Nine quantum particles joined as a 3 × 3 grid: bounds from springs

Nine distinguishable particles of mass 1, except that number 9 has mass 4, move in the three-dimensional continuum at zero total momentum. They are bonded along 12, 14, 23, 25, 36, 45, 47, 56, 58, 69, 78, 89, and H = Σpᵢ²/2mᵢ + Σ_bonds v(r), with ħ = 1. Bound the ground-state energy E for v = √r and v = r⁶.

Bounds are rounded outwards (lower ones down, upper ones up), and the constants in their formulas in the safe direction. Percentages come from the printed numbers.

If the kinetic energy is at least Σap², with each p conjugate to its bond, then E is at least the sum of the lowest levels e(a) of ap² + v. The naive split divides each particle's 1/2m equally among its bonds. Any springs kr²/2 on the bonds give a split that wastes nothing: if their ground state has ⟨r²⟩ = (3/2)D on a bond, then a = kD²/2 and p = Σₗ⟨rₗ·r⟩pₗ/⟨r²⟩ (optimized Hall–Post). In the tables D, a and e are rounded down in turn, and sums count each bond of a row. For k = 1 the normal modes' z = ω² solve (z − 1)(z − 3)(z − 4)(2z⁵ − 29z⁴ + 151z³ − 346z² + 333z − 96) = 0, and are 0.487, 1, 1.62, 2.79, 3, 3.69, 4, 5.92, so Σω = ΣD ≈ 12.73.
bonds | naive a | D | a
12, 14 | 1/4 + 1/6 = 5/12 | 1.15057 | 0.66190
23, 47 | 1/6 + 1/4 = 5/12 | 1.15028 | 0.66157
25, 45 | 1/6 + 1/8 = 7/24 | 1.02894 | 0.52935
36, 78 | 1/4 + 1/6 = 5/12 | 1.14287 | 0.65307
56, 58 | 1/8 + 1/6 = 7/24 | 1.02435 | 0.52464
69, 89 | 1/6 + 1/16 = 11/48 | 0.86560 | 0.37463

For v = √r, scaling gives e(a) ≥ 1.83339 a^(1/5). The best springs obey k ∝ 1/D^(3/4), solved by iteration (0.09 s) and rounded.
bond | naive e | e at k = 1 | tuned k | D | a | e
12 (×2) | 1.538 | 1.68815 | 0.74 | 1.32742 | 0.65195 | 1.68305
23 (×2) | 1.538 | 1.68799 | 0.74 | 1.32368 | 0.64828 | 1.68115
25 (×2) | 1.432 | 1.61437 | 0.83 | 1.14421 | 0.54332 | 1.62280
36 (×2) | 1.538 | 1.68363 | 0.75 | 1.29967 | 0.63342 | 1.67337
56 (×2) | 1.432 | 1.61148 | 0.85 | 1.10828 | 0.52202 | 1.60987
69 (×2) | 1.365 | 1.50652 | 1 | 0.89014 | 0.39617 | 1.52346
Summing over bonds gives E ≥ 17.686 (naive), 19.58428 (k = 1) and 19.58740 (tuned k). Parabolas α + 0.233 kr²/2 that touch v lie above it, so envelope theory gives Σα + (3/2)Σω ≤ 12.444 + 17.156 × √0.233, and E ≤ 20.726. A Gaussian with variances sD has ⟨H⟩ ≤ 4.2889/s + 15.405 s^(1/4), so E ≤ 19.676 at s = 1.09. Write it as exp(−ρ²/4s). Any function of this hyperradius ρ sees at most −0.71482∇² + 7.0150 √ρ in 24 dimensions, the operator that reproduces those terms, so E ≤ 19.662.
Thus 19.58740 ≤ E ≤ 19.662. Relative to the best upper bound, the three splits fall short by 10%, 0.40% and 0.38%, and the envelope misses by 5.4%. Tuning the springs closes 4% of the gap left at k = 1.

For v = r⁶, scaling gives e(a) ≥ 4.33859 a^(3/4). The best springs obey k ∝ D², solved by iteration (0.09 s) and rounded.
bond | naive e | e at k = 1 | tuned k | D | a | e
12 (×2) | 2.250 | 3.1837 | 1 | 1.16051 | 0.67339 | 3.2251
23 (×2) | 2.250 | 3.1825 | 1 | 1.16139 | 0.67441 | 3.2288
25 (×2) | 1.721 | 2.6925 | 0.87 | 1.08160 | 0.50888 | 2.6140
36 (×2) | 2.250 | 3.1518 | 1 | 1.16231 | 0.67548 | 3.2326
56 (×2) | 1.721 | 2.6745 | 0.89 | 1.09372 | 0.53231 | 2.7037
69 (×2) | 1.437 | 2.0775 | 0.72 | 0.98388 | 0.34848 | 1.9678
Summing over bonds gives E ≥ 23.258 (naive), 33.9250 (k = 1) and 33.9440 (tuned k). Parabolas α + 4.26 kr²/2 that touch v lie below it, so envelope theory gives Σα + (3/2)Σω ≥ −12.593 + 18.321 × √4.26, and E ≥ 25.221. A Gaussian with variances sD has ⟨H⟩ ≤ 4.5803/s + 1727.5 s³, so E ≤ 35.420 at s = 0.172. Functions of its hyperradius see at most −0.76339∇² + 0.098873 ρ⁶ in 24 dimensions, so E ≤ 35.086.
Thus 33.9440 ≤ E ≤ 35.086. Relative to the best upper bound, the three splits fall short by 34%, 3.3% and 3.3%, and the envelope misses by 28%. Tuning the springs closes 2% of the gap left at k = 1.